Is there a gap in a qutrit chain with the moves 01 ↔ 10 and 12 ↔ 21?

Each site of an infinite chain has the states |0⟩, |1⟩, |2⟩, and H = Σhᵢ, where hᵢ acts on 2 consecutive sites as P₁ + 3P₂ + (1/2)P₃, with orthogonal projectors on
P₁: 2|01⟩ − 3|10⟩
P₂: |12⟩ − 3|21⟩
P₃: |20⟩
Bound Δ, the infimum of the positive spectrum over all finite defects and domain walls between zero-energy states.

All bounds are rounded outwards (lower ones down, upper ones up). The percentage after “at least” comes from the printed bounds, and is rounded down.

The moves conserve the counts N(1) and N(2). Up to period 3, the repeating patterns on which no term acts are 0, 1 and 2.

Upper bounds. H maps a finite defect in such patterns only to other shapes and positions of it, and any positive level among these is at least Δ (z is the Bloch phase per step, tried at ±1). A search of hundreds of defects for low levels gave these examples:
- …111 2 111… only hops, in steps of 1. On it 10H = 30 − 9z − 9z⁻¹. At z = 1 this is 6/5.
- …222 000… cannot move. On it H = 1/2.
- …000 1 000… only hops, in steps of 1. On it 13H = 13 − 6z − 6z⁻¹. At z = 1 this is 1/13.

On 3 sites, h₁+h₂ splits the strings on which it acts into connected classes:
001 010 100 (and 1 more with this spectrum): [[4,−6,0], [−6,13,−6], [0,−6,9]]/13, eigenvalues 0, 7/13, 19/13
012 021 102: [[79,−117,−60], [−117,351,0], [−60,0,90]]/130, characteristic polynomial x(65x² − 260x + 189), eigenvalues 0, 0.955, 3.05
020 (and 3 more with this spectrum): 1/2
112 121 211 (and 1 more with this spectrum): [[3,−9,0], [−9,30,−9], [0,−9,27]]/10, eigenvalues 0, 21/10, 39/10
120 201 210: [[104,0,−117], [0,105,−60], [−117,−60,441]]/130, characteristic polynomial 520x³ − 2600x² + 2640x − 711, eigenvalues 0.453, 0.806, 3.74

Lower bounds. Let εₘ be the least nonzero level of m consecutive terms with open ends. Terms more than 1 apart commute, so their products are ≥ 0, and ‖h‖ ≤ 3. Squaring the block and adding its translates, as Knabe did, then gives Δ ≥ (mεₘ − 3)/(m − 1), which no length below makes positive. A semidefinite program also finds a γ for which H² − γH splits into positive m-term pieces and positive distant products, so Δ ≥ γ.
m | largest matrix | εₘ ≥ | in the class of | unknowns in the program | γ | seconds
2 | 3 | 0.4534 | 120 | 3 | 0.0769230 | 0.05
3 | 6 | 0.3472 | 0001 | – | not run | 0.02
4 | 10 | 0.2532 | 00001 | – | not run | 0.05
5 | 20 | 0.2005 | 000001 | – | not run | 0.1
6 | 35 | 0.1683 | 0000001 | – | not run | 0.3
7 | 70 | 0.1471 | 00000001 | – | not run | 0.7

A short certificate, checked exactly, is M = {h₁,h₂} + ΣᵢΣ_P aᵢ(P) g(P) Pᵢ ≥ 0, where h = Σg(P) P:
projector | g | a₁, a₂ | g − Σa
P₁ | 1 | 6/13, 6/13 | 1/13
P₂ | 3 | 3/2, 37/26 | 1/13
P₃ | 1/2 | 1/3, 7/78 | 1/13
The anticommutators have total weight 1 at distance 1, as in H², and farther terms commute and have products ≥ 0. So the translates of M add up to at most H² − (1/13)H, and Δ ≥ 1/13. On each class of connected states on which a term acts, M is
001 010 100 (and 1 more with this spectrum): [[24,−60,36], [−60,150,−90], [36,−90,54]]/169, eigenvalues 0 (×2), 228/169
012 021 102: eigenvalues 0, 0.360, 4.56
020 (and 1 more with this spectrum): 7/156
112 121 211 (and 1 more with this spectrum): [[555,−2016,1053], [−2016,7686,−4914], [1053,−4914,5265]]/1300, eigenvalues 0, 1.18, 9.21
120 201 210: eigenvalues 0.0316, 0.297, 9.19
200 (and 1 more with this spectrum): 1/6

The certificate meets the last defect's level, so Δ = 1/13 exactly. The level ε₇ exceeds Δ by at least 91%.